Temple and Lehmann bounds for a sum of two powers in the s wave

In the continuum in three dimensions, H = −∇² + V(r) (ħ = 1, mass ½), with V(r) = r^(1/3) − 0.2/r. Bound the lowest level E with ℓ = 0, using N-term polynomials in r times r e^(−0.5r) or in r² times r e^(−0.09r²) as reduced radial functions. Errors are relative to the kinetic energy.

Bounds are rounded outwards (lower ones down, upper ones up), and Temple's parameter ρ is rounded down. Errors and the gap come from the printed numbers.

Temple's bound, E ≥ ⟨H⟩ − σ²/(ρ − ⟨H⟩) with σ² = ⟨H²⟩ − ⟨H⟩², follows from (H − E)(H − ρ) ≥ 0. It needs a ρ above ⟨H⟩ and no higher than the rest of this sector's spectrum. Interval arithmetic shows V ≥ 2.0816 − 0.007744/sinh²(0.22r) − 1.19306484 sech²(0.22r). That Pöschl–Teller potential, a constant plus α²s(s − 1)/sinh²(αr) − α²b(b + 1) sech²(αr) with α = 0.22, s = 0.8 and b = 4.49, adds −α²(b − s − 2n)² to that constant for n nodes. It therefore has its second level at 2.0816 − (0.22·1.69)² ≈ 1.9434, so take ρ = 1.94. For reference, node counting gives 1.51824146 < E < 1.51824147, with a kinetic energy near 0.275. The tables give the N-term Ritz upper bound, that state's variance and Temple bound, and Lehmann's lower bound. Brackets give errors from the middle of the node count's interval.

For u = r e^(−0.5r), Hu/u = 0.8/r − 0.25 + r^(1/3). ⟨1/r⟩ = 1/2 = 0.5 and ⟨r^(1/3)⟩ ≈ 1.3890792, so ⟨H⟩ ≈ 1.5390792. The square is 0.64/r² − 0.4/r + 1.6/r^(2/3) + 0.0625 − 0.5r^(1/3) + r^(2/3), so ⟨H²⟩ ≈ 0.3200000 − 0.2000000 + 0.9525115 + 0.0625000 − 0.6945396 + 2.0061007 ≈ 2.446573 and σ² ≈ 0.077808. Temple subtracts 0.077808/0.40092 ≈ 0.19407.
With u normalized and ru added, the matrices of 1, H and H² are S ≈ [[1, 3], [3, 12]], H ≈ [[1.53908, 4.68026], [4.68026, 20.4645]] and G ≈ [[2.44657, 7.16904], [7.16904, 36.097]]. From the unrounded entries, Ritz's equation is λ² − 3.61728λ + 3.19719 ≈ 0. Lehmann's bound, the best Temple bound in the span, is the root below ρ of det(G − ρH − λ(H − ρS)), here λ² − 8.17957λ + 10.0308 ≈ 0.
N | Ritz | its σ² | its Temple bound | Lehmann
1 | 1.540 (7.9%) | 0.0778 | 1.345 (63%) | 1.345 (63%)
2 | 1.537 (6.8%) | 0.1101 | 1.263 (93%) | 1.502 (5.9%)
3 | 1.5244 (2.2%) | 0.0260 | 1.461 (21%) | 1.5143 (1.4%)
4 | 1.51884 (0.22%) | 0.00112 | 1.5161 (0.78%) | 1.51751 (0.27%)
6 | 1.518289 (0.017%) | 0.000583 | 1.5169 (0.49%) | 1.51803 (0.077%)
8 | 1.5182438 (0.00085%) | 7.20×10⁻⁶ | 1.518226 (0.0056%) | 1.518227 (0.0053%)
At N = 8 (70 ms), the Ritz state's innermost 1% of probability carries 38% of σ², and its outermost 1% carries 34%. The node count's ρ = 1.986 would take Lehmann's bound to 1.518229 (0.0045%).

For u = r e^(−0.09r²), Hu/u = −0.2/r + 0.54 + r^(1/3) − 0.0324r². ⟨1/r⟩ = 0.6√2/√π ≈ 0.4787307, ⟨r^(1/3)⟩ ≈ 1.355631 and ⟨r²⟩ = 25/3 ≈ 8.333333, so ⟨H⟩ ≈ 1.529885. The square is 0.04/r² − 0.216/r − 0.4/r^(2/3) + 0.2916 + 1.08r^(1/3) + r^(2/3) + 0.01296r − 0.034992r² − 0.0648r^(7/3) + 0.00104976r⁴, so ⟨H²⟩ ≈ 0.014400 − 0.103406 − 0.236423 + 0.291600 + 1.464082 + 1.879872 + 0.034469 − 0.291600 − 0.813379 + 0.121500 ≈ 2.361115 and σ² ≈ 0.020567. Temple subtracts 0.020567/0.41011 ≈ 0.05015.
Adding r²u gives S ≈ [[1, 8.33333], [8.33333, 115.741]], H ≈ [[1.52989, 12.7702], [12.7702, 202.964]] and G ≈ [[2.36112, 19.727], [19.727, 367.732]]. From the unrounded entries, Ritz's equation is λ² − 3.61146λ + 3.18456 ≈ 0. Lehmann's is λ² − 3.91415λ + 3.60246 ≈ 0.
N | Ritz | its σ² | its Temple bound | Lehmann
1 | 1.530 (4.3%) | 0.0206 | 1.479 (14%) | 1.479 (14%)
2 | 1.530 (4.3%) | 0.0206 | 1.479 (14%) | 1.479 (14%)
3 | 1.5211 (1.0%) | 0.0114 | 1.493 (9.2%) | 1.499 (7.0%)
4 | 1.5205 (0.82%) | 0.0103 | 1.495 (8.5%) | 1.499 (7.0%)
6 | 1.51915 (0.33%) | 0.00718 | 1.502 (5.9%) | 1.504 (5.2%)
8 | 1.51874 (0.18%) | 0.00563 | 1.505 (4.8%) | 1.507 (4.1%)
At N = 8 (0.2 s), the Ritz state's innermost 1% of probability carries 72% of σ², and its outermost 1% carries 2%.

With ρ = 1.94, the tables give at best 1.518227 ≤ E ≤ 1.5182438, a gap of 0.0061%.